Closed-walk bounds for the Kitaev model on a bond-depleted kagome lattice, K = (3, 2)

Spins 1/2, with their three Pauli matrices Γ, sit on an infinite kagome lattice with 1/3 of its bonds removed. Its 2D cell has nine sites (A1 to A6, B1 to B3), and A5(−1,1) is A5 shifted by (−1,1) cells. Each cell's twelve bonds form two symmetry classes:
class 1, K₁ = 3: A1–B1, A2–B2, A3–B1, A4–B3, A5–B3, A6–B2 (making three-site paths)
class 2, K₂ = 2: A1–A2, A1–A5(−1,1), A2–A4(0,1), A3–A4, A3–A6(−1,0), A5–A6 (making hexagons)
A site uses a different Γ for each of its bonds in H = Σ K ΓᵢΓⱼ. Bound the ground-state energy per site, e, without assuming a flux sector.

Bounds are rounded outwards (lower ones down, upper ones up). Gaps come from the printed bounds.

Kitaev's mapping turns H into free Majorana fermions with conserved bond signs uᵢⱼ = −uⱼᵢ = ±1. For the best signs, e = −⟨|ε|⟩/2, averaged over the eigenvalues ε of Mᵢⱼ = iKuᵢⱼ. Row sums show |ε| ≤ 7. The moments μₙ = ⟨εⁿ⟩ count closed walks, and odd loops cancel against their reverses. Let w₁ be the mean product of iu around these loops, from −1 (π flux) to 1:
w₁: A1–A2–A4(0,1)–A3(0,1)–A6(−1,1)–A5(−1,1), one hexagon a cell
With ΣK² = 17 at A1 and 18 at B1,
  μ₂ = 52/3
  μ₄ = 472
  μ₆ = 44032/3 + (256/3)w₁
  μ₈ = 1466912/3 + (26624/3)w₁
  μ₁₀ = 16996224 + 618240w₁

Cauchy–Schwarz gives e ≥ −√μ₂/2 ≥ −2.0817. An even polynomial that touches t = |ε| from above at 5/2 and 11/2 uses more:
  940775 + 242124t² − 5552t⁴ + 64t⁶ − 901120t = (2t − 5)²(2t − 11)²(311 + 64t + 4t²) ≥ 0.
Averaging gives 901120⟨|ε|⟩ ≤ 10369189/3 + (16384/3)w₁, which is at most 10385573/3, at w₁ = 1. So e ≥ −944143/491520 > −1.9209.

For a trial sector, take u = 1 along each bond as listed, but −1 on A1–A5(−1,1) and A3(0,1)–A6(−1,1), repeated by (1,0) and (1,−2). Then w₁ = 1, and this sector has μ₄ = 472 and μ₆ = 44288/3. Hölder's inequality gives e ≤ −√(μ₂³/μ₄)/2 ≤ −1.6608, and polynomials under |ε| of degree 8, 12, 16, 20 and 60 give −1.7833, −1.8192, −1.8337, −1.8456 and −1.8640. An uncertified band sum is −1.8644.

Any even polynomial above |ε| on [0, 7] bounds e from below once every loop is given its worst flux. A linear program picks one of each degree, and Sturm's theorem checks it. The last two columns describe the uncertified optimum, and like the gap they use the loop relations.
degree | loop types | e ≥ | with loop relations | relative gap to −1.8640 | touches at t | w₁
2 | 0 | −2.0817 | −2.0817 | 12% | 4.2 | –
4 | 0 | −1.9852 | −1.9852 | 6.5% | 3.5, 7.0 | –
6 | 1 | −1.9197 | −1.9197 | 3.0% | 2.4, 5.7 | 1
8 | 1 | −1.9030 | −1.9030 | 2.1% | 2.1, 5.3, 7.0 | 1
10 | 1 | −1.8852 | −1.8852 | 1.1% | 1.6, 4.5, 6.1 | 1
12 | 1 | −1.8804 | −1.8804 | 0.88% | 1.5, 4.2, 6.0, 7.0 | 1
14 | 2 | −1.8749 | −1.8749 | 0.58% | 1.3, 3.7, 5.3, 6.3 | 1
16 | 4 | −1.8736 | −1.8729 | 0.48% | 1.2, 3.5, 5.0, 6.2, 7.0 | 1
18 | 6 | −1.8709 | −1.8697 | 0.31% | 1.0, 2.9, 4.5, 5.7, 6.4 | 1
20 | 10 | −1.8699 | −1.8682 | 0.23% | 1.0, 2.7, 4.3, 5.6, 6.3, 7.0 | 1
The 81 loop relations at degree 20 are the linear inequalities that follow when two loops' signs fix that of a third.

The best lower bound is the table's entry for degree 20 with loop relations, from a separate polynomial that isn't printed. So −1.8682 ≤ e ≤ −1.8640. The 0.0042 between the bounds is too wide for this energy argument to fix the sign of w₁.